Stark shift of 3-chloroaniline at 2 kV/cm

Treat 3-chloroaniline (SMILES Nc1cccc(Cl)c1) as a rigid rotor with principal axes a, b and c, ignoring nuclear spin and any torsion or inversion (whose tunnelling can average away a component of a real dipole). Its calculated dipole (B3LYP/def2-SVPD) is 2.95 D along the a axis, 0.49 D along the b axis and 0.81 D along the c axis. With no angular momentum about the field, a state is a function of the field's direction n = (x, y, z) in the frame (a, b, c). In GHz, with its rounded rotational constants, a coupling of 0.5034 per D·kV/cm and L = −i n×∇ on the unit sphere,

H = 3.4 L_x² + 1.19 L_y² + 0.88 L_z² − 2.97x − 0.49y − 0.82z.

Bound its lowest eigenvalue E, and how well 2 kV/cm orients the dipole. All claims are about this model, not about experiment.

Bounds, including derived ones and any figure marked "at least", are rounded outwards (lower ones down, upper ones up), and the field term's minimum is rounded down. Gaps and percentages come from the printed bounds.

The field term alone gives E ≥ −3.11984. To use the kinetic energy, take Barta's bound E ≥ min Hψ/ψ with ψ = exp(k·n). The linear part of this local energy is (2.07k_x − 2.97)x + (4.28k_y − 0.49)y + (4.59k_z − 0.82)z, and the rest is −3.4(n×k)_x² − 1.19(n×k)_y² − 0.88(n×k)_z². Cancelling the linear part, with k ≈ (1.43, 0.114, 0.179), proves E ≥ −2.54. The better choice k = (0.87, 0.09, 0.139) has

Hψ/ψ ≈ −1.1691x − 0.1048y − 0.182z − 0.0301x² + 0.1378xy + 0.2878xz − 0.7318y² + 0.0851yz − 0.9283z².

Add 0.957(x² + y² + z² − 1), which is zero, and complete the squares:

0.9269(x + 0.07434y + 0.1553z − 0.6307)² + 0.2201(y + 0.1446z − 0.04064)² + 0.001802(z + 0.5859)² − 1.3266.

Done in exact fractions, this gives E ≥ −1.327.

From above, k = (1.08, 0.1, 0.16) has |⟨n⟩| = coth 2|k| − 1/(2|k|) = 0.5691738, with |k| = 1.096358, and energy (0.5691738/1.096358)(1.035·1.08² + 2.14·0.1² + 2.295·0.16² − 2.97·1.08 − 0.49·0.1 − 0.82·0.16). Hence E ≤ −1.0904.

For a convergent ladder, keep the spherical harmonics up to J, and within the rest replace the field term by its minimum, about −3.11984. That lowers H and leaves only shell J + 1 coupled; higher shells lie above 0.88(J + 2)(J + 3) − 3.11984. At J = 0 the coupled levels solve E = −2.97²/[3(−1.050 − E)] − 0.49²/[3(1.160 − E)] − 0.82²/[3(1.470 − E)], and the bound is the least of all these.

J | lower | Ritz (upper) | gap/|E| | time
0 | −2.4 | 0 | 218% | 5 ms
1 | −1.17 | −1.00 | 15% | 5 ms
2 | −1.1004 | −1.0974 | 0.27% | 6 ms
3 | −1.099709 | −1.099687 | 0.0020% | 6 ms
4 | −1.0997058 | −1.0997057 | 9.1×10⁻⁶% | 7 ms

So the exponentials miss E by 21% from below and 0.85% from above, and the ladder passes them at J = 1 and J = 2. Second-order perturbation theory, −(2.97²/2.07 + 0.49²/4.28 + 0.82²/4.59)/3 = −1.488, is too low by at least 0.38. Harmonic libration about the field, with quanta 2.514 and 2.832, gives half their sum less 3.11984, or −0.447, too high by at least 0.65. Taken alone, the dipole along a gives [−1.0535, −1.0534], the dipole along b gives [−0.018645, −0.018644] and the dipole along c gives [−0.048477, −0.048476]; their sum is too low by at least 0.020.

E is concave in the field, and its slope against the relative field is −√(2.97² + 0.49² + 0.82²)⟨cos⟩, for the angle between dipole and field. At 1.98 and 2.02 kV/cm it is at least −1.082081 and −1.117402, against at most −1.099705 midway. So (−1.082081 + 1.099705)/0.01 ≤ √(2.97² + 0.49² + 0.82²)⟨cos⟩ ≤ (−1.099705 + 1.117402)/0.01, and for 3-chloroaniline ⟨cos⟩ lies in [0.5649, 0.5673]. The last Ritz state has ⟨n⟩ = (0.564, 0.052, 0.081), uncertified, for a dipole along (0.952, 0.157, 0.263). The next eigenvalue of this H, 2.07 above E without a field, lies in [2.468471, 2.468474] by the last row's matrices, which is 3.56817 to 3.56818 above it.

Gaps and ratios use the printed bounds unless stated. Intermediate decimals and uncertified values are each rounded from full precision. The comparisons with E use the table's best bounds, which are tighter than the worked exponentials'.